Diamagnetism and the Landau bound combined

(a) A particle in the plane has H = Π² + V, where Π = p − A and ħ = 2m = 1. The field curl A is B = 2r² + 1, and V = r² + 2r. Enclose its lowest energy E₀ over all angular momenta.
(b) As in (a), with B = 2r² + 4.
(c) As in (a), with B = 2r² + 6.

Bounds are rounded outwards (lower ones down, upper ones up). Gaps and percentages come from the rounded numbers as printed.

(a) As [Π₁, Π₂] = iB, Π² − B is a square. By the diamagnetic inequality also Π² ≥ div W − W² for any radial field W, with div W = W′ + W/r. Mixing them in shares θ and 1 − θ gives H ≥ U = V + θB + (1 − θ)(div W − W²).

θ = 1 has U = 3r² + 2r + 1, and so E₀ ≥ 1.

θ = 0 with W = r + 1/2 has
  U = r² + 2r + (−r² − r + 7/4 + 1/(2r)) = r + 7/4 + 1/(2r)
  r(U − 25/8) = r² − 11r/8 + 1/2 = (r − 11/16)² + 7/256 ≥ 0
so E₀ ≥ 25/8 = 3.125.

θ = 1/3 with W = 3r/2 + 1/2 has
  U = r² + 2r + (1/3)(2r² + 1) + (2/3)(−9r²/4 − 3r/2 + 11/4 + 1/(2r)) = r²/6 + r + 13/6 + 1/(3r)
  r(U − 10/3) = r³/6 + r² − 7r/6 + 1/3 = (r − 1/2)²(r/6 + 55/48) + (1/48)(r − 3/2)² ≥ 0
so E₀ ≥ 10/3 > 3.333.

Upper bound. Take A azimuthal, of size r³/2 + r/2. Radial states see the potential r⁶/4 + r⁴/2 + 5r²/4 + 2r. The state ψ = e^(−a²r²/2) has ⟨rⁿ⁺²⟩/⟨rⁿ⟩ = (n + 2)/(2a²) and ⟨r⟩ = √π/(2a), and kinetic energy a². So ⟨H⟩ = a² + 3/(2a⁶) + 1/a⁴ + 5/(4a²) + √π/a, which has a minimum near a = 1.46, and a = 3/2 gives E₀ ≤ 9/4 + 32/243 + 16/81 + 5/9 + 2√π/3 = 3047/972 + 2√π/3 < 4.317.

So 3.333 ≤ E₀ ≤ 4.317, a gap of 38% of ⟨Π²⟩ (2.58). Numerically (uncertified) E₀ ≈ 4.2937. On the same scale the lower bounds 1.000, 3.125 and 3.333 miss it by 128%, 45% and 37%, and the upper by 0.90%.

(b) θ = 1 has U = 3r² + 2r + 4, and so E₀ ≥ 4.

θ = 0 with W = r + 1/2 has
  U = r² + 2r + (−r² − r + 7/4 + 1/(2r)) = r + 7/4 + 1/(2r)
  r(U − 25/8) = r² − 11r/8 + 1/2 = (r − 11/16)² + 7/256 ≥ 0
so E₀ ≥ 25/8 = 3.125.

θ = 3/4 with W = 3r + 1/2 has
  U = r² + 2r + (3/4)(2r² + 4) + (1/4)(−9r² − 3r + 23/4 + 1/(2r)) = r²/4 + 5r/4 + 71/16 + 1/(8r)
  r(U − 21/4) = r³/4 + 5r²/4 − 13r/16 + 1/8 = (r − 1/4)²(r/4 + 7/64) + (81/64)(r − 11/36)² ≥ 0
so E₀ ≥ 21/4 = 5.25.

Upper bound. Take A azimuthal, of size r³/2 + 2r. Radial states see the potential r⁶/4 + 2r⁴ + 5r² + 2r. The state ψ = e^(−a²r²/2) has ⟨rⁿ⁺²⟩/⟨rⁿ⟩ = (n + 2)/(2a²) and ⟨r⟩ = √π/(2a), and kinetic energy a². So ⟨H⟩ = a² + 3/(2a⁶) + 4/a⁴ + 5/a² + √π/a, which has a minimum near a = 1.76, and a = 7/4 gives E₀ ≤ 49/16 + 6144/117649 + 1024/2401 + 80/49 + 4√π/7 < 6.187.

So 5.250 ≤ E₀ ≤ 6.187, a gap of 19% of ⟨Π²⟩ (4.84). Numerically (uncertified) E₀ ≈ 6.1795. On the same scale the lower bounds 4.000, 3.125 and 5.250 miss it by 45%, 63% and 19%, and the upper by 0.15%.

(c) θ = 1 has U = 3r² + 2r + 6, and so E₀ ≥ 6.

θ = 0 with W = r + 1/2 has
  U = r² + 2r + (−r² − r + 7/4 + 1/(2r)) = r + 7/4 + 1/(2r)
  r(U − 25/8) = r² − 11r/8 + 1/2 = (r − 11/16)² + 7/256 ≥ 0
so E₀ ≥ 25/8 = 3.125.

θ = 9/10 with W = 5r + 1 has
  U = r² + 2r + (9/10)(2r² + 6) + (1/10)(−25r² − 10r + 9 + 1/r) = 3r²/10 + r + 63/10 + 1/(10r)
  r(U − 139/20) = 3r³/10 + r² − 13r/20 + 1/10 = (r − 1/3)²(3r/10 + 47/80) + (49/80)(r − 5/21)² ≥ 0
so E₀ ≥ 139/20 = 6.95.

Upper bound. Take A azimuthal, of size r³/2 + 3r. Radial states see the potential r⁶/4 + 3r⁴ + 10r² + 2r. The state ψ = e^(−a²r²/2) has ⟨rⁿ⁺²⟩/⟨rⁿ⟩ = (n + 2)/(2a²) and ⟨r⟩ = √π/(2a), and kinetic energy a². So ⟨H⟩ = a² + 3/(2a⁶) + 6/a⁴ + 10/a² + √π/a, which has a minimum near a = 1.97, and a = 2 gives E₀ ≤ 4 + 3/128 + 3/8 + 5/2 + √π/2 = 883/128 + √π/2 < 7.785.

So 6.950 ≤ E₀ ≤ 7.785, a gap of 13% of ⟨Π²⟩ (6.62). Numerically (uncertified) E₀ ≈ 7.7776. On the same scale the lower bounds 6.000, 3.125 and 6.950 miss it by 27%, 70% and 13%, and the upper by 0.11%.